The one-dimensional exponential model of [Li–H]⁺

Three electrons on a continuous line repel by w(r) = exp(−r/3), in atomic units. Fixed nuclei of charges 3 and 1 at x = −0.75 and 0.75 attract each with v(x) = −3 exp(−|x + 0.75|/3) − exp(−|x − 0.75|/3). E is the lowest doublet, and E′ the lowest quartet. Nuclear repulsion is not included.

Bounds, including those on v, orbital energies and Onsager's cost, are rounded outwards (lower ones down, upper ones up). Gaps and the percentage recovered come from the printed numbers.

Cutting the line at ±11 with Neumann conditions can only lower E, and v ≥ −0.119 outside. With one, two or three electrons out there, their repulsion dropped and the rest bounded as below, the energy is at least −5.074 − 0.119 = −5.193, −2.913 − 2 × 0.119 = −3.151 or −3 × 0.119 = −0.357. So a lower bound for |x| < 11 holds on the whole line, up to −5.193.

At the nuclei, v(−0.75) = −3 − exp(−0.5) = −3.607 and v(0.75) = −3 exp(−0.5) − 1 = −2.820. Inside the cuts, orbitals 1 to 6 have energies of at least −2.913, −2.093, −1.513, −1.085, −0.759, −0.508. Dropping w gives E ≥ −2 × 2.913 − 2.093 = −7.919.

Onsager: w is positive definite, so the three electrons with countercharges 1.6 and 0.9 at −0.75 and 0.75 have energy ≥ 0, self-terms included. In place of their repulsion, v becomes −1.4 exp(−|x + 0.75|/3) − 0.1 exp(−|x − 0.75|/3), at a cost of ½(3 + 1.6² + 0.9²)w(0) + 1.44w(1.5) ≤ 4.059. The new levels inside the cuts give E ≥ −2 × 1.035 − 0.571 − 4.059 = −6.700, recovering 64% of w's effect (about 1.89).

A preliminary trial state gives E ≤ −6.03. Bazley's inequality w ≥ P[P(w + c)⁻¹P]⁻¹P − c holds for any projection P and shift c > 0. If P keeps the orbital products with energy under the cutoff −6.03 + 3c, all others stay at or above −6.03, and a finite matrix gives the bound. Projected singly, the pairs in the orbitals (1,1,2), even or odd under exchange, would trade means for harmonic means:
pair | number | ⟨w⟩ | 1/⟨1/(w + 0.2)⟩ − 0.2
(1,1) even | 1 | 0.766 | 0.739
(1,2) odd | 1.5 | 0.641 − 0.085 ≈ 0.556 | 0.529
(1,2) even | 0.5 | 0.641 + 0.085 ≈ 0.726 | 0.689
First order is about −7.919 + 0.766 + 1.5 × 0.556 + 0.5 × 0.726 ≈ −5.956. The cutoff −5.43 keeps 24 doublets and gives −6.040. The best trial state's main configurations in the first eight orbitals have these uncertified weights.
orbitals | energy | in that matrix's lowest state | in the best trial state
(1,1,2) | −2 × 2.913 − 2.093 = −7.919 | 0.9216 | 0.9185
(1,1,4) | −2 × 2.913 − 1.085 = −6.911 | 0.0456 | 0.0468
(1,2,3) | −2.913 − 2.093 − 1.513 = −6.519 | 0.0285 | 0.0298
(1,1,3) | −2 × 2.913 − 1.513 = −7.339 | 0.0035 | 0.0035
(1,1,6) | −2 × 2.913 − 0.508 = −6.334 | 0.0002 | 0.0002
(2,2,4) | −2 × 2.093 − 1.085 = −5.271 | left out | 0.0002
all others | – | 0.0006 | 0.0010

Rayleigh–Ritz with walls at ±11 gives upper bounds, and gaps are relative to w's effect, 1.89.
c | cutoff | Neumann states | lower | upper | gap | time
0.2 | −5.43 | 24 | −6.0397 | −6.0304 | 0.49% | 40 ms
0.5 | −4.53 | 58 | −6.0350 | −6.0313 | 0.20% | 40 ms
1 | −3.03 | 214 | −6.0331 | −6.0318 | 0.069% | 70 ms
2 | −0.03 | 1144 | −6.03242 | −6.03205 | 0.020% | 0.69 s
At the fixed cutoff −3.03, c = 0.05 gives −6.0350, c = 0.5 gives −6.0337, c = 1 gives −6.0331 and c = 1.1 gives only the omitted states' −3.03 − 3 × 1.1 = −6.33. Altogether −6.03242 ≤ E ≤ −6.03205.

The same method encloses the other state.
state | bound without w (inside the cuts) | main orbitals and weight | lower | upper | minus E
lowest quartet | −6.519 | (1,2,3), 89% | −5.123008 | −5.122976 | [0.909042, 0.909444]

Moving the two nuclei gives:
distance | nuclear repulsion | that plus E | E′ − E
0.5 | 3w(0.5) = 2.5394 | [−3.76057, −3.75987] | [1.04038, 1.04120]
1 | 3w(1) = 2.1496 | [−4.03556, −4.03489] | [0.98354, 0.98432]
1.5 | 3w(1.5) = 1.819592 | [−4.21283, −4.21245] | [0.909042, 0.909444]
2 | 3w(2) = 1.5403 | [−4.32611, −4.32552] | [0.83355, 0.83432]
3 | 3w(3) = 1.1036 | [−4.4409, −4.4397] | [0.71713, 0.71848]
The total falls at each step outwards.